Effective mass along ∇x from the ground state's density, in a square lattice with plane group p4gm

In the infinite continuum, H = −∇² + (∇²√ρ)/√ρ has ground state √ρ, where

ρ = 1 + 0.25 C₁ − 0.2 C₂
C₁ = cos 2x + cos 2y
C₂ = sin 3x sin 2y − sin 2x sin 3y

For small k along ∇x the lowest band is φ|k|². Bound φ = m/m*, which is also a mean-field condensate's superfluid fraction at this density.

Bounds are rounded outwards (lower ones down, upper ones up). Percentages come from the printed numbers.

For periodic u, the state √ρ exp(iκ(x + u)) has energy κ²J, where J = ⟨ρ|∇(x + u)|²⟩ is a mean over the cell. The best u is exact to order κ², so φ = min J. Subdividing the cell proves 0.41 ≤ ρ ≤ 1.62, so φ ≥ 0.41. By Cauchy–Schwarz, any conserved current also gives a lower bound. A uniform one gives φ ≥ 1/⟨1/ρ⟩ ≥ 0.90, and straight streamlines (Leggett) the mean of each line's harmonic mean, φ ≥ 0.94. At fixed x, ρ averages to 1 + 0.25 cos 2x, so the best u(x) gives the harmonic mean of that, φ ≤ 0.969.

Any u has a residual r = ∇·ρ∇(x + u), and correcting it would lower J by exactly ⟨r (−∇·ρ∇)⁻¹ r⟩. Replacing ρ there by its extremes puts the minimum between J − R/0.41 and J − R/1.62, where R = ⟨r (−∇²)⁻¹ r⟩. These 19 waves are needed, with −∇²f = tf:

wave | t | mean square
f₁ = sin 2x | 4 | 1/2
f₂ = cos 3x sin 2y | 13 | 1/4
f₃ = cos 2x sin 3y | 13 | 1/4
f₄ = sin x cos y | 2 | 1/4
f₅ = cos 2x sin y | 5 | 1/4
f₆ = cos x sin 2y | 5 | 1/4
f₇ = sin 2x cos 2y | 8 | 1/4
f₈ = sin 3y | 9 | 1/2
f₉ = sin 4x | 16 | 1/2
f₁₀ = cos 4x sin 3y | 25 | 1/4
f₁₁ = cos 3x sin 4y | 25 | 1/4
f₁₂ = sin 5x cos y | 26 | 1/4
f₁₃ = sin x cos 5y | 26 | 1/4
f₁₄ = cos 5x sin 2y | 29 | 1/4
f₁₅ = cos 2x sin 5y | 29 | 1/4
f₁₆ = sin 6x | 36 | 1/2
f₁₇ = sin 5x cos 5y | 50 | 1/4
f₁₈ = sin 6x cos 4y | 52 | 1/4
f₁₉ = sin 4x cos 6y | 52 | 1/4

∇x·∇C₁ = −2 f₁ and ∇x·∇C₂ = 3 f₂ − 2 f₃. So u = 0 has r = −0.5 f₁ − 0.6 f₂ + 0.4 f₃ and R = 0.5²×(1/2)/4 + 0.6²×(1/4)/13 + 0.4²×(1/4)/13 ≈ 0.04125, giving 0.899 ≤ φ ≤ 0.975, which gains nothing from below. Next vary u in f₁, f₂ and f₃.

−∇·(C₁∇f₁) = 4 f₇ + 4 f₉
−∇·(C₂∇f₁) = −f₆ + 4 f₁₀ − 5 f₁₄
−∇·(C₁∇f₂) = (7/2) f₆ + (17/2) f₁₁ + (19/2) f₁₄
−∇·(C₂∇f₂) = (1/4) f₄ − (13/4) f₁₂ − (13/4) f₁₃ + (9/2) f₁₆ + (25/4) f₁₇ − (13/2) f₁₈
−∇·(C₁∇f₃) = (7/2) f₅ + (9/2) f₈ + (17/2) f₁₀ + (19/2) f₁₅
−∇·(C₂∇f₃) = (1/4) f₄ − 2 f₉ + (13/4) f₁₂ − (13/4) f₁₃ − (25/4) f₁₇ + (13/2) f₁₉

With coefficients c₁, c₂ and c₃, J = 1 + 0.5 c₁ + 0.3 c₂ − 0.2 c₃ + 2 c₁² + 3.25 c₂² + 3.25 c₃². Near its minimum, u = −0.12 f₁ − 0.05 f₂ + 0.03 f₃ has J ≈ 0.95885 and
r = −0.02 f₁ + 0.05 f₂ + 0.01 f₃ − 0.001 f₄ − 0.02625 f₅ + 0.06775 f₆ + 0.12 f₇ − 0.03375 f₈ + 0.108 f₉ − 0.15975 f₁₀ + 0.10625 f₁₁ + 0.052 f₁₂ + 0.013 f₁₃ + 0.23875 f₁₄ − 0.07125 f₁₅ − 0.045 f₁₆ − 0.1 f₁₇ + 0.065 f₁₈ + 0.039 f₁₉.
Then R ≈ 0.00228 (its largest parts being 22% from f₁₄, 20% from f₇ and 16% from f₉), so 0.9532 ≤ φ ≤ 0.9575. The best u has the symmetry of ∇x·∇ρ, and all such waves up to a cutoff give:

symmetrized waves in u | J ≤ | φ ≥ | φ ≤ | width/(1 − φ) | time
11 with t ≤ 13 | 0.9580 | 0.9542 | 0.9571 | 6.6% | 1 ms
25 with t ≤ 32 | 0.95645 | 0.95587 | 0.95630 | 0.98% | 0.8 ms
56 with t ≤ 72 | 0.956196 | 0.956137 | 0.956181 | 0.10% | 1 ms
124 with t ≤ 157 | 0.95616610 | 0.95616534 | 0.95616591 | 0.0013% | 6 ms

So 1.04584360 ≤ m*/m ≤ 1.04584423. Second order in ρ − 1 gives 1 − 0.04125, which is provably too high, by about 5.9% of 1 − φ.

Changing the modulation gives:

ρ | second order | certified φ
1 + 0.125 C₁ − 0.1 C₂ | 0.9897 | [0.9895, 0.9896]
1 − 0.2 C₂ | 0.9900 | [0.9898, 0.9899]
1 + 0.25 C₁ | 0.9688 | [0.9676, 0.9677]